Two-sided bounds on the π ionization energies of 2-cyanofuran

2-Cyanofuran, C₅H₃NO, is the planar ring O–C(CN)–CH–CH–CH, numbered 1 to 5 in that order, with C6–N7 on C2. The ring atoms lie on a circle in the yz plane, with z pointing from its centre to O1 and numbers increasing from +z towards +y, and outside bonds are radial. It has O1–C2 = 1.35, C2–C3 = 1.39, C3–C4 = 1.42, C4–C5 = 1.38, C5–O1 = 1.34, C2–C6 = 1.42, C6–N7 = 1.16 and C–H = 1.09 Å. Ĥ is the Coulomb Hamiltonian of 8 π electrons (40 more are frozen) in 7 orbitals: π₁² π₂² π₃² π₄² of Hartree–Fock (RHF) in cc-pVDZ, and the 3 virtual π combinations closest to the STO-3G space. Its rounded integrals define a finite-basis problem, not the continuum one. Energies are in eV, with totals counted from E(RHF) = −320.372 Eh. The Fock levels are π₁ −18.45 (59% on O1), π₂ −13.77 (43% on C6), π₃ −11.46 (38% on C4), π₄ −9.24 (32% on C2), π₅ 4.49 (22% each on C3 and C5), π₆ 8.11 (41% on C4) and π₇ 11.03 (37% on C6). Percentages are uncertified weights of orbitals on atoms and, below, of vectors in excitations i → a of the RHF determinant (only the largest are listed).

ψ is the lowest of 490 ¹A′ states (in Cs). Bound the vertical ionization energies I₁ ≤ I₂ ≤ …, counted within each symmetry, to ²A″ states of C₅H₃NO⁺ in the same orbitals, with trial spaces of up to n + 1 holes and n particles (1h, 2h1p, …) and sharp floors under higher levels. Bounds are rounded outwards. Widths are taken from the printed bounds; other table entries, intermediate steps and diagnostics use unrounded values.

As exceptions, the intervals for I + ε and comparisons between bounds come from the printed numbers. In the tables, the Ritz value θ₁ is an upper bound, and so is rounded up.

A converged Temple bound fixes ψ's energy at −2.0488. Counted from there, Ritz values θ_j are upper bounds on I_j. Let W be the Gram matrix of their residuals, with W₁₁ = σ₁². Let β_m be level m + 1, rounded down after an untimed diagonalization and proved by a Cholesky factorization, so that I_(m+1) ≥ β_m. If θ_m < β_m, the eigenvalues of the m×m matrix θ_j δ_jk − W_jk/√((β_m − θ_j)(β_m − θ_k)) are lower bounds on I₁ to I_m (Lehmann; Temple for m = 1).

²A″ has 784 states, beginning with 90% π₄ hole, 86% π₃ hole, 71% π₂ hole and 47% π₄² → π₅, and β₁ = 10.99, β₂ = 13.10 and β₃ = 15.10. The bare π₄ hole has θ = 9.239 + 2.049, and 24% of its variance is from 2h1p terms; its largest part is 9.9% π₂² π₄ → π₇². At 3h2p, θ₁ = 9.392, θ₂ = 11.142, W₁₁ = 3.988, W₂₂ = 5.562 and |W₁₂| = 0.01387. Temple gives I₁ ≥ 9.392 − 3.988/(10.99 − 9.392) ≈ 6.89. For m = 2 the diagonal is 9.392 − 3.988/3.708 = 8.32 and 11.142 − 5.562/1.958 = 8.30, and the coupling 0.01387/√(3.708×1.958) = 0.00515, so I₁ ≥ 8.29 and I₂ ≥ 8.31.
space | size | ms | θ₁ | σ₁ | I₁ ≥ (m = 1) | I₁ ≥ (m = 2) | I₁ ≥ (m = 3) | I₂ without β₁ | I₃ without β₂
1h | 4 | 3 | 11.29 | 6.54 | – | – | – | ≤ 13.51 | ≤ 15.82
2h1p | 52 | 3 | 10.61 | 5.71 | −73.19 | −60.58 | −22.92 | [−2.15, 12.60] | [3.44, 14.35]
3h2p | 244 | 7 | 9.40 | 2.00 | 6.89 | 8.29 | 8.69 | [9.54, 11.15] | [10.06, 13.31]
4h3p | 540 | 22 | 9.33 | 1.31 | 8.30 | 8.87 | 9.02 | [10.41, 11.06] | [12.42, 13.14]
5h4p | 732 | 53 | 9.293 | 0.264 | 9.251 | 9.274 | 9.280 | [10.975, 11.001] | [13.062, 13.107]
6h5p | 780 | 59 | 9.2918 | 0.0960 | 9.2863 | 9.2893 | 9.2901 | [10.9937, 10.9996] | [13.1013, 13.1050]
At 3h2p, m = 3 is 3.5 times as tight as Temple.

The best bounds, including those from β, compare with Koopmans' theorem (ε is the Fock level, as rounded) as follows, for the distinct tabulated levels enclosed to within 2 eV:
state | largest part | I | width/I | Koopmans' −ε | I + ε
1 ²A″ | 90% π₄ hole | [9.2901, 9.2918] | 0.018% | 9.24 | [0.0501, 0.0518]
2 ²A″ | 86% π₃ hole | [10.9937, 10.9996] | 0.054% | 11.46 | [−0.4663, −0.4604]
3 ²A″ | 71% π₂ hole | [13.1013, 13.1050] | 0.028% | 13.77 | [−0.6687, −0.6650]